Testing the pair occupations of four fermion modes

Let pᵢ = ⟨nᵢ⟩ and pᵢⱼ = ⟨nᵢnⱼ⟩, in percent. Does any state, with any mixture of particle numbers, have these values?
  (a) p₁ = 40, p₂ = 65, p₃ = 65, p₄ = 45, p₁₂ = 25, p₁₃ = 10, p₁₄ = 10, p₂₃ = 45, p₂₄ = 30, p₃₄ = 25
  (b) p₁ = 50, p₂ = 50, p₃ = 50, p₄ = 70, p₁₂ = 20, p₁₃ = 20, p₁₄ = 35, p₂₃ = 15, p₂₄ = 25, p₃₄ = 25
  (c) p₁ = 48, p₂ = 8, p₃ = 38, p₄ = 54, p₁₂ = 8, p₁₃ = 24, p₁₄ = 12, p₂₃ = 8, p₂₄ = 0, p₃₄ = 14
  (d) p₁ = 62, p₂ = 70, p₃ = 44, p₄ = 52, p₁₂ = 36, p₁₃ = 32, p₁₄ = 26, p₂₃ = 34, p₂₄ = 32, p₃₄ = 36

(a) A two-body density matrix must obey the N-representability conditions D, G and Q. Their diagonal parts say that a pair's four outcomes have nonnegative probabilities, pᵢⱼ, pᵢ − pᵢⱼ, pⱼ − pᵢⱼ and 100 − pᵢ − pⱼ + pᵢⱼ:
modes | both | first only | second only | neither
1 2 | 25 | 15 | 40 | 20
1 3 | 10 | 30 | 55 | 5
1 4 | 10 | 30 | 35 | 25
2 3 | 45 | 20 | 20 | 15
2 4 | 30 | 35 | 15 | 20
3 4 | 25 | 40 | 20 | 15
For three modes, the unknown ⟨nᵢnⱼnₖ⟩ cancels between opposite outcomes. All three agree with probability 100 − pᵢ − pⱼ − pₖ + pᵢⱼ + pᵢₖ + pⱼₖ (the T1 condition), and i alone differs with pᵢ − pᵢⱼ − pᵢₖ + pⱼₖ (T2):
modes | agree | each alone differs
1 2 3 | 10 | 50, 5, 35
1 2 4 | 15 | 35, 20, 30
1 3 4 | −5 | 45, 40, 20
2 3 4 | 25 | 15, 25, 35

The negative entry for modes 1, 3 and 4 rules them out. In another form, X = n₁ + n₃ + n₄ − 1 is a whole number, so X(X − 1)/2 ≥ 0. As n² = n, its mean in percent would be
  100 − p₁ − p₃ − p₄ + p₁₃ + p₁₄ + p₃₄ = 100 − 40 − 65 − 45 + 10 + 10 + 25 = −5,
so no state has these values.

(b) For pairs:
modes | both | first only | second only | neither
1 2 | 20 | 30 | 30 | 20
1 3 | 20 | 30 | 30 | 20
1 4 | 35 | 15 | 35 | 15
2 3 | 15 | 35 | 35 | 15
2 4 | 25 | 25 | 45 | 5
3 4 | 25 | 25 | 45 | 5
For triples:
modes | agree | each alone differs
1 2 3 | 5 | 25, 35, 35
1 2 4 | 10 | 20, 40, 30
1 3 4 | 10 | 20, 40, 30
2 3 4 | −5 | 35, 35, 35

The negative entry for modes 2, 3 and 4 rules them out. In another form, X = n₂ + n₃ + n₄ − 1 is a whole number, so X(X − 1)/2 ≥ 0. Its mean in percent would be
  100 − p₂ − p₃ − p₄ + p₂₃ + p₂₄ + p₃₄ = 100 − 50 − 50 − 70 + 15 + 25 + 25 = −5,
so no state has these values.

(c) For pairs:
modes | both | first only | second only | neither
1 2 | 8 | 40 | 0 | 52
1 3 | 24 | 24 | 14 | 38
1 4 | 12 | 36 | 42 | 10
2 3 | 8 | 0 | 30 | 62
2 4 | 0 | 8 | 54 | 38
3 4 | 14 | 24 | 40 | 22
For triples:
modes | agree | each alone differs
1 2 3 | 46 | 24, 16, 14
1 2 4 | 10 | 28, 12, 50
1 3 4 | 10 | 26, 12, 52
2 3 4 | 22 | 14, 16, 48

All pass, and a mixture of occupations has these values: 10% 0000, 28% 0001, 14% 0011, 12% 1000, 12% 1001, 16% 1010, 8% 1110.

(d) For pairs:
modes | both | first only | second only | neither
1 2 | 36 | 26 | 34 | 4
1 3 | 32 | 30 | 12 | 26
1 4 | 26 | 36 | 26 | 12
2 3 | 34 | 36 | 10 | 20
2 4 | 32 | 38 | 20 | 10
3 4 | 36 | 8 | 16 | 40
For triples:
modes | agree | each alone differs
1 2 3 | 26 | 28, 32, 14
1 2 4 | 10 | 32, 28, 30
1 3 4 | 36 | 40, 2, 22
2 3 4 | 36 | 40, 6, 18

All pass. But X = n₁ + n₂ − n₃ + n₄ − 1 is a whole number, so X(X − 1)/2 ≥ 0. Its mean in percent would be
  100 − p₁ − p₂ + 2p₃ − p₄ + p₁₂ − p₁₃ + p₁₄ − p₂₃ + p₂₄ − p₃₄ = 100 − 62 − 70 + 88 − 52 + 36 − 32 + 26 − 34 + 32 − 36 = −4,
so no state has these values.